Exact dimer ground states of a spin-(½, ½, 1, 1, 1) chain with two dimers and a lone spin per cell

Each cell n ∈ ℤ has spins aₙ, bₙ, cₙ, dₙ and fₙ of lengths ½, ½, 1, 1 and 1 (ħ = 1), in that order. With Tₙ = aₙ + bₙ and Uₙ = cₙ + dₙ,

H = D + λV, D = Σₙ [0.5 Tₙ² + 0.5 Uₙ²], V = Σₙ [fₙ·Tₙ₊₁ + dₙ·Tₙ + fₙ·Tₙ + 2 aₙ·Uₙ].

Singlets on these dimers have energy 0. Bracket the range −λ₋ ≤ λ ≤ λ₊ in which no state is lower.

Bounds are rounded outwards (lower ones down, upper ones up), but values after ≈ are rounded to the nearest. Percentages come from the printed bounds.

If C is a spin, or a sum of spins, outside a dimer of total spin T, and has length at most ℓ, then −r T²/2 ≤ C·T ≤ ℓ T²/2, with r = 1 for ℓ = ½ and ℓ + 1 otherwise, the triplet being the worst case. H ≥ 0 as long as each dimer's term in D pays for its terms in λV.

For λ > 0, the terms of V, grouped by dimer, obey (fₙ₋₁ + dₙ + fₙ)·Tₙ ≥ −4 Tₙ²/2 and 2 aₙ·Uₙ ≥ −2 Uₙ²/2, so λ₊ ≥ 1/4. H is also the sum of the translates of

0.5 T₂² + 0.5 U₂² + λ[f₁·T₂ + d₂·T₂ + f₂·T₂ + 2 a₂·U₂],

which on f₁…f₂ first turns negative at |λ| = 0.3757 for total spin 0, 0.2916 for 1, 0.3641 for 2 and 0.5738 for 3 (and no sooner for any other), so λ₊ ≥ 0.291.

Any state with ⟨λV⟩ < 0 wins once |λ| > ⟨D⟩/|⟨V⟩|. Trial states that gained little or nothing are left out. As a product state that repeats every two cells, couple a₁ with b₁ to a singlet, so that ⟨a₁·b₁⟩ = −3/4; couple c₁ with d₁ to a singlet, so that ⟨c₁·d₁⟩ = −2; couple f₁ + f₂ (spin 2) with b₂ to total spin 3/2, pointing up, so that, for example, ⟨f₁·b₂⟩ = −3/4, ⟨fᶻ₁⟩ = 9/10 and ⟨bᶻ₂⟩ = −3/10; couple a₂ + c₂ (spin 3/2) with d₂ to total spin ½, pointing down, so that ⟨a₂·d₂⟩ = −5/6, ⟨c₂·d₂⟩ = −5/3, ⟨aᶻ₂⟩ = −5/18, ⟨cᶻ₂⟩ = −5/9 and ⟨dᶻ₂⟩ = 1/3. Per cell this has ⟨D⟩ = 7/12 and ⟨V⟩ = −9/5, so λ₊ ≤ 35/108 ≈ 0.3241. The best state of a finite run, with singlets and unpolarized lone spins elsewhere, gives λ₊ ≤ 0.2916 on f₁…f₂ (total spin 1). Sharing each term among its copies in a cluster, equally or optimally, gives these lower bounds on λ₊:

best cluster tried of each length | equal shares | optimized | short of 0.2916 by | time
f₁…f₂ | 0.2915 | 0.2915 | 0.034% | 0.04 s

So 0.2915 ≤ λ₊ ≤ 0.2916. The lower bound comes from the row f₁…f₂, and the upper from the finite run f₁…f₂, by separate certificates that are not printed.

For λ < 0, the terms of −V, grouped by dimer, obey −(fₙ₋₁ + dₙ + fₙ)·Tₙ ≥ −3 Tₙ²/2 and −2 aₙ·Uₙ ≥ −Uₙ²/2, so λ₋ ≥ 1/3. H is also the sum of the translates of

0.5 T₂² + 0.5 U₂² + λ[f₁·T₂ + d₂·T₂ + f₂·T₂ + 2 a₂·U₂],

which on f₁…f₂ first turns negative at |λ| = 0.6430 for total spin 2, 0.4237 for 3, 0.5529 for 4 and 0.8000 for 5 (and no sooner for any other), so λ₋ ≥ 0.423.

As a product state that repeats every cell, couple b₁ + d₁ (spin 3/2) with c₁ to total spin ½, pointing up, so that ⟨b₁·c₁⟩ = −5/6, ⟨c₁·d₁⟩ = −5/3, ⟨bᶻ₁⟩ = 5/18, ⟨dᶻ₁⟩ = 5/9 and ⟨cᶻ₁⟩ = −1/3; point a₁, f₁ up. Per cell this has ⟨D⟩ = 11/9 and ⟨V⟩ = 23/9, so λ₋ ≤ 11/23 ≈ 0.4783. Finite runs give λ₋ ≤ 0.4237 on f₁…f₂ (total spin 3). Clusters give these lower bounds on λ₋:

best cluster tried of each length | equal shares | optimized | short of 0.4237 by | time
f₁…f₂ | 0.4236 | 0.4236 | 0.024% | 0.04 s

So 0.4236 ≤ λ₋ ≤ 0.4237. The lower bound comes from the row f₁…f₂, and the upper from the finite run f₁…f₂, by separate certificates that are not printed.